Pair creation of bosons on a graph of six sites and seven bonds

The a are boson annihilation operators. Enclose the lowest eigenvalue E₀ of
  (a) H = 9a₁†a₁ + 8a₂†a₂ + 8a₃†a₃ + 8a₄†a₄ + 8a₅†a₅ + 8a₆†a₆ + (4a₁a₂ + 2a₂a₃ + 2a₃a₄ + 2a₃a₅ + a₄a₅ + 2a₄a₆ + 2a₅a₆ + h.c.)
  (b) H = 8a₁†a₁ + 8a₂†a₂ + 8a₃†a₃ + 8a₄†a₄ + 8a₅†a₅ + 8a₆†a₆ + (a₁a₂ + a₂a₃ + a₃a₄ + a₃a₅ + a₄a₅ + a₄a₆ + a₅a₆ + h.c.)
  (c) H = 7a₁†a₁ + 10a₂†a₂ + 9a₃†a₃ + 10a₄†a₄ + 10a₅†a₅ + 7a₆†a₆ − (2a₁a₂ + 2a₂a₃ − a₃a₄ − a₃a₅ + 2a₄a₅ − a₄a₆ − a₅a₆ + h.c.)

Bounds are rounded outwards (lower ones down, upper ones up). Percentages come from the rounded numbers as printed.

(a) Write |A|² for A†A, and share each pair term between the squares of its two sites:
  |4a₁ + a₂†|² = 1 + 16a₁†a₁ + a₂†a₂ + (4a₁a₂ + h.c.)
  |2a₁† + 7a₂ + a₃†|² = 5 + 4a₁†a₁ + 49a₂†a₂ + a₃†a₃ + (14a₁a₂ + 2a₃†a₁ + 7a₂a₃ + h.c.)
  |a₂† + 7a₃ + a₄† + a₅†|² = 3 + a₂†a₂ + 49a₃†a₃ + a₄†a₄ + a₅†a₅ + (7a₂a₃ + a₄†a₂ + a₅†a₂ + 7a₃a₄ + 7a₃a₅ + a₅†a₄ + h.c.)
  |2a₃† + 14a₄ + a₅† + 2a₆†|² = 9 + 4a₃†a₃ + 196a₄†a₄ + a₅†a₅ + 4a₆†a₆ + (28a₃a₄ + 2a₅†a₃ + 4a₆†a₃ + 14a₄a₅ + 28a₄a₆ + 2a₆†a₅ + h.c.)
  |2a₃† + a₄† + 14a₅ + 2a₆†|² = 9 + 4a₃†a₃ + a₄†a₄ + 196a₅†a₅ + 4a₆†a₆ + (2a₄†a₃ + 28a₃a₅ + 4a₆†a₃ + 14a₄a₅ + 2a₆†a₄ + 28a₅a₆ + h.c.)
  |a₄† + a₅† + 7a₆|² = 2 + a₄†a₄ + a₅†a₅ + 49a₆†a₆ + (a₅†a₄ + 7a₄a₆ + 7a₅a₆ + h.c.)
Subtracting these from H with weights 1/2, 1/7, 1/7, 1/28, 1/28, 1/7 leaves R, where
  28R = −72 + 12a₁†a₁ + 10a₂†a₂ + 16a₃†a₃ + 19a₄†a₄ + 19a₅†a₅ + 20a₆†a₆ − (8a₃†a₁ + 4a₄†a₂ + 4a₅†a₂ + 2a₄†a₃ + 2a₅†a₃ + 8a₆†a₃ + 8a₅†a₄ + 2a₆†a₄ + 2a₆†a₅ + h.c.).
The quadratic part of 28R is (4/3)|3a₁ − 2a₃|² + (2/5)|5a₂ − 2a₄ − 2a₅|² + (1/5)|−4a₃ − a₄ − a₅ + 10a₆|² + (7/60)|8a₃ − 3a₄ − 3a₅|² + (1/6460)|323a₄ − 217a₅|² + (2862/323)|a₅|², so E₀ ≥ −18/7 ≥ −2.5715.

For an upper bound, take (16 − 3a₁†a₂† − 2a₂†a₃† − 2a₃†a₄† − 2a₃†a₅† − a₄†a₅† − 2a₄†a₆† − 2a₅†a₆†)|0⟩. With amplitudes v₀ and vᵢⱼ, pair couplings g and frequencies ω, the energy is 2v₀Σ gᵢⱼvᵢⱼ + Σ (ωᵢ + ωⱼ)vᵢⱼ² over the squared norm. So ⟨H⟩ = [32·(−33) + 17·9 + 16·4 + 16·4 + 16·4 + 16 + 16·4 + 16·4]/286 = −567/286 ≤ −1.9825.

Hence −2.5715 ≤ E₀ ≤ −1.9825, a gap of 30% of the trial energy's depth below the vacuum (at 0). Numerically (uncertified) E₀ ≈ −2.4616, so the upper bound has 81% of the slack.

(b) Take
  |14a₁ + a₂†|² = 1 + 196a₁†a₁ + a₂†a₂ + (14a₁a₂ + h.c.)
  |a₁† + 14a₂ + a₃†|² = 2 + a₁†a₁ + 196a₂†a₂ + a₃†a₃ + (14a₁a₂ + a₃†a₁ + 14a₂a₃ + h.c.)
  |a₂† + 14a₃ + a₄† + a₅†|² = 3 + a₂†a₂ + 196a₃†a₃ + a₄†a₄ + a₅†a₅ + (14a₂a₃ + a₄†a₂ + a₅†a₂ + 14a₃a₄ + 14a₃a₅ + a₅†a₄ + h.c.)
  |a₃† + 14a₄ + a₅† + a₆†|² = 3 + a₃†a₃ + 196a₄†a₄ + a₅†a₅ + a₆†a₆ + (14a₃a₄ + a₅†a₃ + a₆†a₃ + 14a₄a₅ + 14a₄a₆ + a₆†a₅ + h.c.)
  |a₃† + a₄† + 14a₅ + a₆†|² = 3 + a₃†a₃ + a₄†a₄ + 196a₅†a₅ + a₆†a₆ + (a₄†a₃ + 14a₃a₅ + a₆†a₃ + 14a₄a₅ + a₆†a₄ + 14a₅a₆ + h.c.)
  |a₄† + a₅† + 14a₆|² = 2 + a₄†a₄ + a₅†a₅ + 196a₆†a₆ + (a₅†a₄ + 14a₄a₆ + 14a₅a₆ + h.c.)
Subtracting these from H with weights 1/28, 1/28, 1/28, 1/28, 1/28, 1/28 leaves R, where
  28R = −14 + 27a₁†a₁ + 26a₂†a₂ + 25a₃†a₃ + 25a₄†a₄ + 25a₅†a₅ + 26a₆†a₆ − (a₃†a₁ + a₄†a₂ + a₅†a₂ + a₄†a₃ + a₅†a₃ + 2a₆†a₃ + 2a₅†a₄ + a₆†a₄ + a₆†a₅ + h.c.).
Its quadratic part is diagonally dominant, hence nonnegative, so E₀ ≥ −1/2 = −0.5.

For an upper bound, take (16 − a₁†a₂† − a₂†a₃† − a₃†a₄† − a₃†a₅† − a₄†a₅† − a₄†a₆† − a₅†a₆†)|0⟩. So ⟨H⟩ = [32·(−7) + 16 + 16 + 16 + 16 + 16 + 16 + 16]/263 = −112/263 ≤ −0.4258.

Hence −0.5 ≤ E₀ ≤ −0.4258, a gap of 17% of the trial energy's depth below the vacuum (at 0). Numerically E₀ ≈ −0.4460, so the lower bound has 73% of the slack.

(c) Take
  |6a₁ − a₂†|² = 1 + 36a₁†a₁ + a₂†a₂ − (6a₁a₂ + h.c.)
  |−a₁† + 9a₂ − a₃†|² = 2 + a₁†a₁ + 81a₂†a₂ + a₃†a₃ − (9a₁a₂ − a₃†a₁ + 9a₂a₃ + h.c.)
  |−2a₂† + 16a₃ + a₄† + a₅†|² = 6 + 4a₂†a₂ + 256a₃†a₃ + a₄†a₄ + a₅†a₅ − (32a₂a₃ + 2a₄†a₂ + 2a₅†a₂ − 16a₃a₄ − 16a₃a₅ − a₅†a₄ + h.c.)
  |a₃† + 18a₄ − 2a₅† + a₆†|² = 6 + a₃†a₃ + 324a₄†a₄ + 4a₅†a₅ + a₆†a₆ + (18a₃a₄ − 2a₅†a₃ + a₆†a₃ − 36a₄a₅ + 18a₄a₆ − 2a₆†a₅ + h.c.)
  |a₃† − 2a₄† + 18a₅ + a₆†|² = 6 + a₃†a₃ + 4a₄†a₄ + 324a₅†a₅ + a₆†a₆ − (2a₄†a₃ − 18a₃a₅ − a₆†a₃ + 36a₄a₅ + 2a₆†a₄ − 18a₅a₆ + h.c.)
  |a₄† + a₅† + 12a₆|² = 2 + a₄†a₄ + a₅†a₅ + 144a₆†a₆ + (a₅†a₄ + 12a₄a₆ + 12a₅a₆ + h.c.)
Subtracting these from H with weights 1/6, 1/9, 1/32, 1/36, 1/36, 1/24 leaves R, where
  288R = −286 + 256a₁†a₁ + 204a₂†a₂ + 240a₃†a₃ + 235a₄†a₄ + 235a₅†a₅ + 272a₆†a₆ − (32a₃†a₁ − 18a₄†a₂ − 18a₅†a₂ − 16a₄†a₃ − 16a₅†a₃ + 16a₆†a₃ + 21a₅†a₄ − 16a₆†a₄ − 16a₆†a₅ + h.c.).
Its quadratic part is diagonally dominant, hence nonnegative, so E₀ ≥ −143/144 ≥ −0.9931.

For an upper bound, take (16 + 2a₁†a₂† + 2a₂†a₃† − a₃†a₄† − a₃†a₅† + 2a₄†a₅† − a₄†a₆† − a₅†a₆†)|0⟩. So ⟨H⟩ = [32·(−16) + 17·4 + 19·4 + 19 + 19 + 20·4 + 17 + 17]/272 = −27/34 ≤ −0.7941.

Hence −0.9931 ≤ E₀ ≤ −0.7941, a gap of 25% of the trial energy's depth below the vacuum (at 0). Numerically E₀ ≈ −0.8932, so the lower bound has 50% of the slack.